Ground-state bootstrap of a soft mode with two components

On the whole of ℝ², with ħ = 1, H = ½(p_x² + p_y²) + V and
  V = −0.25(x² + y²) − 0.5(x² + y²)² + 0.5x²y² + 0.1(x² + y²)³ − 0.5xy.
Bound the ground energy E₀ on both sides.

Bounds, including derived ones, are rounded outwards (lower ones down, upper ones up). Widths, growth factors and percentages come from the printed numbers, and keep two significant digits.

Expanded, V = 0.1x⁶ + 0.3x⁴y² + 0.3x²y⁴ + 0.1y⁶ − 0.5x⁴ − 0.5x²y² − 0.5y⁴ − 0.25x² − 0.5xy − 0.25y². The ground state is invariant under (x, y) → (−x, −y) and (x, y) → (y, x). The partial derivatives of V are
  V_x = 0.6x⁵ + 1.2x³y² + 0.6xy⁴ − 2x³ − xy² − 0.5x − 0.5y
  V_y = 0.6x⁴y + 1.2x²y³ + 0.6y⁵ − x²y − 2y³ − 0.5x − 0.5y
Stationarity, ⟨[H, O]⟩ = 0, gives
  O = xp_x: ⟨p_x²⟩ = 0.6⟨x⁶⟩ + 1.2⟨x⁴y²⟩ + 0.6⟨x²y⁴⟩ − 2⟨x⁴⟩ − ⟨x²y²⟩ − 0.5⟨x²⟩ − 0.5⟨xy⟩
So E₀ = ⟨ε⟩, with ε = 0.4x⁶ + 1.2x⁴y² + 1.2x²y⁴ + 0.4y⁶ − 1.5x⁴ − 1.5x²y² − 1.5y⁴ − 0.5x² − xy − 0.5y².

Every state has ⟨O†O⟩ ≥ 0, and the ground state also has ⟨O†[H, O]⟩ ≥ 0, as O cannot lower its energy. For O = ∂_x + W, with a polynomial W, these are ⟨P⟩ ≥ 0 and ⟨N⟩ ≥ 0, where
  P = xV_x + W² − W_x, N = ½V_xx − 2WV_x + 0.5|∇W|², and likewise in the other variables.

From below:
  O = ∂_x − 0.93x + 0.01y + 0.38x³ + 0.05x²y + 0.51xy² − 0.05y³: P₁ = 0.7444x⁶ + 0.038x⁵y + 1.5901x⁴y² + 0.013x³y³ + 0.8551x²y⁴ − 0.051xy⁵ + 0.0025y⁶ − 2.7068x⁴ − 0.0854x³y − 1.9476x²y² + 0.1032xy³ − 0.001y⁴ − 0.7751x² − 0.6186xy − 0.5099y² + 0.93
  O = ∂_y + 0.01x − 0.93y − 0.05x³ + 0.51x²y + 0.05xy² + 0.38y³: P₂ = 0.0025x⁶ − 0.051x⁵y + 0.8551x⁴y² + 0.013x³y³ + 1.5901x²y⁴ + 0.038xy⁵ + 0.7444y⁶ − 0.001x⁴ + 0.1032x³y − 1.9476x²y² − 0.0854xy³ − 2.7068y⁴ − 0.5099x² − 0.6186xy − 0.7751y² + 0.93
  ε − 0.5P₁ − 0.5P₂ = 0.02655x⁶ + 0.0065x⁵y − 0.0226x⁴y² − 0.013x³y³ − 0.0226x²y⁴ + 0.0065xy⁵ + 0.02655y⁶ − 0.1461x⁴ − 0.0089x³y + 0.4476x²y² − 0.0089xy³ − 0.1461y⁴ + 0.1425x² − 0.3814xy + 0.1425y² − 0.93
This equals −1.19 + Σ vᵀGv, where the positive pivots of G's Gaussian elimination show that it is a sum of squares:
  v = (y², x², 1), G = [0.0259, 0.0256, −0.07975; 0.0256, 0.0259, −0.07975; −0.07975, −0.07975, 0.26], pivots ≈ 0.026, 6.0×10⁻⁴, 0.013
  v = (y³, xy², x²y, x³, y, x), G = [0.02655, 0.00325, −0.0308, −0.00353, −0.086, 0.0356; 0.00325, 0.039, −0.00297, −0.0308, −0.04005, 0.0991; −0.0308, −0.00297, 0.039, 0.00325, 0.0991, −0.04; −0.00353, −0.0308, 0.00325, 0.02655, 0.03555, −0.086; −0.086, −0.04005, 0.0991, 0.03555, 0.302, −0.1907; 0.0356, 0.0991, −0.04, −0.086, −0.1907, 0.302], pivots ≈ 0.027, 0.039, 0.0033, 0.0022, 4.9×10⁻⁴, 4.3×10⁻⁴
Hence E₀ ≥ −1.19.

From above:
  O = ∂_x + 1.5x − 0.1y: N₃ = −1.8x⁶ + 0.12x⁵y − 3.6x⁴y² + 0.24x³y³ − 1.8x²y⁴ + 0.12xy⁵ + 7.5x⁴ − 0.4x³y + 4.8x²y² − 0.2xy³ + 0.3y⁴ − 1.5x² + 1.4xy − 0.6y² + 0.88
  O = ∂_y − 0.1x + 1.5y: N₄ = 0.12x⁵y − 1.8x⁴y² + 0.24x³y³ − 3.6x²y⁴ + 0.12xy⁵ − 1.8y⁶ + 0.3x⁴ − 0.2x³y + 4.8x²y² − 0.4xy³ + 7.5y⁴ − 0.6x² + 1.4xy − 1.5y² + 0.88
  −ε − 0.27N₃ − 0.27N₄ = 0.086x⁶ − 0.0648x⁵y + 0.258x⁴y² − 0.1296x³y³ + 0.258x²y⁴ − 0.0648xy⁵ + 0.086y⁶ − 0.606x⁴ + 0.162x³y − 1.092x²y² + 0.162xy³ − 0.606y⁴ + 1.067x² + 0.244xy + 1.067y² − 0.4752
This equals −0.53 + Σ vᵀGv:
  v = (y², x², 1), G = [0.0024, 0.0016, −0.006; 0.0016, 0.0024, −0.006; −0.006, −0.006, 0.0548], pivots ≈ 0.0024, 0.0013, 0.037
  v = (y³, xy², x²y, x³, y, x), G = [0.086, −0.0324, 0.07695, 0.00961, −0.3042, −0.0342; −0.0324, 0.1041, −0.07441, 0.07695, 0.1152, −0.2738; 0.07695, −0.07441, 0.1041, −0.0324, −0.2738, 0.1152; 0.00961, 0.07695, −0.0324, 0.086, −0.0342, −0.3042; −0.3042, 0.1152, −0.2738, −0.0342, 1.079, 0.122; −0.0342, −0.2738, 0.1152, −0.3042, 0.122, 1.079], pivots ≈ 0.086, 0.092, 0.013, 0.014, 0.0028, 0.0027
Hence E₀ ≤ 0.53.

Give weight 1 to x and y and weight 3 to each momentum. Both conditions, for all O up to a total weight, and stationarity, for products of two such O, form a semidefinite program in the moments. Its least and greatest ⟨H⟩ bound E₀, and its duals are checked exactly. The width between the bounds is relative to the zero-point energy, E₀ − min V ≈ 2.09.

constraints | free moments | lower | upper | width | seconds
⟨V⟩ with position moments only | 9 | −2.8401 | none | — | 0.02
weight 3, without ⟨O†[H, O]⟩ ≥ 0 | 9 | −1.17 | none | — | 0.03
weight 3 (12 operators) | 12 | −1.17 | 0.34 | 0.72 | 0.05
weight 4 (21 operators) | 21 | −0.86 | −0.18 | 0.33 | 0.07
weight 5 (33 operators) | 31 | −0.780 | −0.51 | 0.13 | 0.2
weight 6 (51 operators) | 42 | −0.7547 | −0.63 | 0.060 | 0.3
weight 7 (75 operators) | 57 | −0.752919 | −0.7518 | 5.4×10⁻⁴ | 1
weight 8 (105 operators) | 75 | −0.7528952 | −0.752833 | 3.0×10⁻⁵ | 3
weight 9 (145 operators) | 93 | −0.75289403 | −0.75289390 | 6.2×10⁻⁸ | 14

Trial states give E₀ ≤ −0.40 (Hartree product) and E₀ ≤ −0.75289397 (60 oscillator states a variable). The bootstrap's upper bound passes the first at weight 5.

With constraints left out at weight 7, each bound's distance from the opposite end of the best interval, [−0.75289403, −0.75289397], grows by the factor in brackets:

restriction | lower | upper
momenta appear in no product | −0.803 (×2000) | −0.08 (×620)
no product of two momenta | −0.75367 (×31) | −0.64 (×100)
⟨O†O⟩ only without momenta | −0.7546 (×68) | −0.696 (×52)
⟨O†[H, O]⟩ ≥ 0 only to weight 6, stationarity kept | −0.752945 (×2.0) | −0.713 (×36)
⟨O†O⟩ only to weight 6 | −0.75348 (×23) | −0.734 (×17)

The same constraints bound other means. The further columns are uncertified.

mean of | certified at weight 7 | a loose optimum at weight 3, without ⟨O†[H, O]⟩ ≥ 0 | Hartree product state
x² | [1.1875, 1.1887] | 1.60 | 0.51
xy | [0.4192, 0.4206] | 0.44 | 0.35
x⁴ | [2.8864, 2.8900] | 4.90 | 0.64
p_x² | [0.6596, 0.6619] | 0.88 | 0.68

The variance of x is at least 1.187, so the dipole sum rule makes its polarizability at least 4 × 1.187² ≥ 5.635. A Gaussian with variances 0.2 and 0.31, centred at (1.3, 0.31), gives E₀ ≤ −0.245, above the best upper bound by 24% of the zero-point energy. The harmonic approximation min V + ½Σω, with min V ≈ −2.840 and ω ≈ 1.79, 4.08, gives 0.095, which is provably too high.